Consistent marginals for the spin-(½, 1) Ising chain with a field along z, a Dzyaloshinskii–Moriya term and off-diagonal exchange

Each cell n ∈ ℤ has spins aₙ and bₙ of lengths ½ and 1 (ħ = 1), and

H = Σₙ [−aˣₙbˣₙ − bˣₙaˣₙ₊₁ − 0.25 (aᶻₙ + bᶻₙ) + aᶻₙbˣₙ − aˣₙbᶻₙ + bᶻₙaˣₙ₊₁ − bˣₙaᶻₙ₊₁ + 0.5 (aᶻₙbˣₙ + aˣₙbᶻₙ + bᶻₙaˣₙ₊₁ + bˣₙaᶻₙ₊₁)].

Bound the ground-state energy per cell, e, by requiring a cluster's density matrix to look translation invariant.

Gaps and percentages come from the printed, rounded numbers, unless stated otherwise.

On the consecutive sites b₁, a₂, b₂, sharing each term equally among its copies gives

K = −aˣ₂bˣ₂ − bˣ₁aˣ₂ − (1/4) aᶻ₂ − (1/8) (bᶻ₁ + bᶻ₂) + aᶻ₂bˣ₂ − aˣ₂bᶻ₂ + bᶻ₁aˣ₂ − bˣ₁aᶻ₂ + (1/2) (aᶻ₂bˣ₂ + aˣ₂bᶻ₂ + bᶻ₁aˣ₂ + bˣ₁aᶻ₂),

whose translates add up to H. The lowest of the 18 levels of K is −1.7358. So e ≥ −1.736 (bounds are verified and rounded outwards). Averaged over translations, the true state has the same reduced density matrix (marginal) on b₁ and b₂, and minimizing ⟨K⟩ under that condition raises the bound to −1.431. To see what matters, each row below requires one more operator to have the same mean on all its copies in the cluster. Each was picked for its gain and simplicity, from up to 13 tried at that step. Any last rows that gained almost nothing are left out.

operator | copies' means in the previous optimal density matrix | e ≥ | part of the full gain so far | lost if only this row is dropped (from unrounded values)
bˣₙ | −0.28, −0.99 | −1.620 | 38% | 17%
(bˣₙ)² | 0.63, 0.95 | −1.557 | 59% | 13%
bᶻₙ | 0.68, −0.65 | −1.547 | 62% | 7%
(bᶻₙ)² | 0.86, 0.62 | −1.527 | 69% | 7%

The multipliers of these conditions add terms that cancel between translates. Rounded, they give the certificate

K′ = −aˣ₂bˣ₂ − bˣ₁aˣ₂ − 0.25 aᶻ₂ − 0.1 bᶻ₁ − 0.15 bᶻ₂ + aᶻ₂bˣ₂ − aˣ₂bᶻ₂ + bᶻ₁aˣ₂ − bˣ₁aᶻ₂ + 0.5 (aᶻ₂bˣ₂ + aˣ₂bᶻ₂) + 0.5 (bᶻ₁aˣ₂ + bˣ₁aᶻ₂) + 0.15 bˣ₁ − 0.15 bˣ₂ − 0.3 (bˣ₁)² + 0.3 (bˣ₂)² + 0.15 (bᶻ₁)² − 0.15 (bᶻ₂)².

The lowest of the 18 levels of K′ is −1.5383. So e ≥ −1.539. The last row's −1.527 uses the multipliers before rounding, and the full −1.431 uses all the conditions, in separate certificates.

Matrix-product states of bond dimension χ give e ≤ −1.3801 (χ = 2), −1.3819 (χ = 4), −1.3842 (χ = 8), −1.3843 (χ = 16) and −1.3844 (χ = 32). The best product state found has −1.3735, so the correlation energy is about 0.0109. The table's three lower bounds impose no condition, equal means for the terms of H, and equal marginals. The gap from the third to −1.3844 is given relative to the correlation energy.

best cluster tried of each length | states | no condition | terms of H | marginals | gap | time
b₁a₂b₂ | 18 | −1.736 | −1.652 | −1.431 | 428% | 0.04 s
b₁…a₃ | 36 | −1.652 | −1.534 | −1.409 | 226% | 0.04 s
b₁…b₃ | 108 | −1.561 | −1.476 | −1.3902 | 53% | 0.2 s
b₁…a₄ | 216 | −1.545 | −1.448 | −1.3884 | 37% | 1 s

Hence −1.3884 ≤ e ≤ −1.3844. The lower bound comes from the marginals on b₁…a₄, by a separate certificate that is not printed. On b₁…a₄, operators outside H close 94% of the gap left at −1.448.

uncertified mean (a selection) | optimum on 3 spins | on 6 | trial state
aˣₙbˣₙ | 0.215 | 0.213 | 0.264
bˣₙaˣₙ₊₁ | 0.198 | 0.200 | 0.258
aᶻₙ | 0.049 | 0.070 | 0.112
bᶻₙ | 0.254 | 0.191 | 0.314
aᶻₙbˣₙ − aˣₙbᶻₙ | −0.395 | −0.383 | −0.228
bᶻₙaˣₙ₊₁ − bˣₙaᶻₙ₊₁ | −0.447 | −0.412 | −0.306
aᶻₙbˣₙ + aˣₙbᶻₙ | −0.095 | −0.106 | −0.225
bᶻₙaˣₙ₊₁ + bˣₙaᶻₙ₊₁ | −0.106 | −0.123 | −0.219

The optimum has entropy 0.94 bits on b₁a₂b₂ but 1.28 on b₁, a drop that no translation-invariant state can have. On b₁…a₄ the drop is 0.45 bits.

With coefficient g on O = aᶻₙbˣₙ + aˣₙbᶻₙ + bᶻₙaˣₙ₊₁ + bˣₙaᶻₙ₊₁, equal marginals within b₁…b₃ and freshly optimized trial states with χ ≤ 16 give:

g | e ≥ | e ≤ | product state | gap | ⟨O⟩ at the optimum | in the trial state
0.25 | −1.367 | −1.341 | −1.180 | 16% | −0.043 | −0.074
0.5 | −1.3902 | −1.3843 | −1.3735 | 55% | −0.201 | −0.446
0.75 | −1.610462 | −1.610456 | −1.595267 | 0.040% | −0.962 | −0.962
1 | −1.857999 | −1.857952 | −1.828407 | 0.16% | −1.014 | −1.013
1.5 | −2.38003 | −2.37963 | −2.30962 | 0.57% | −1.067 | −1.066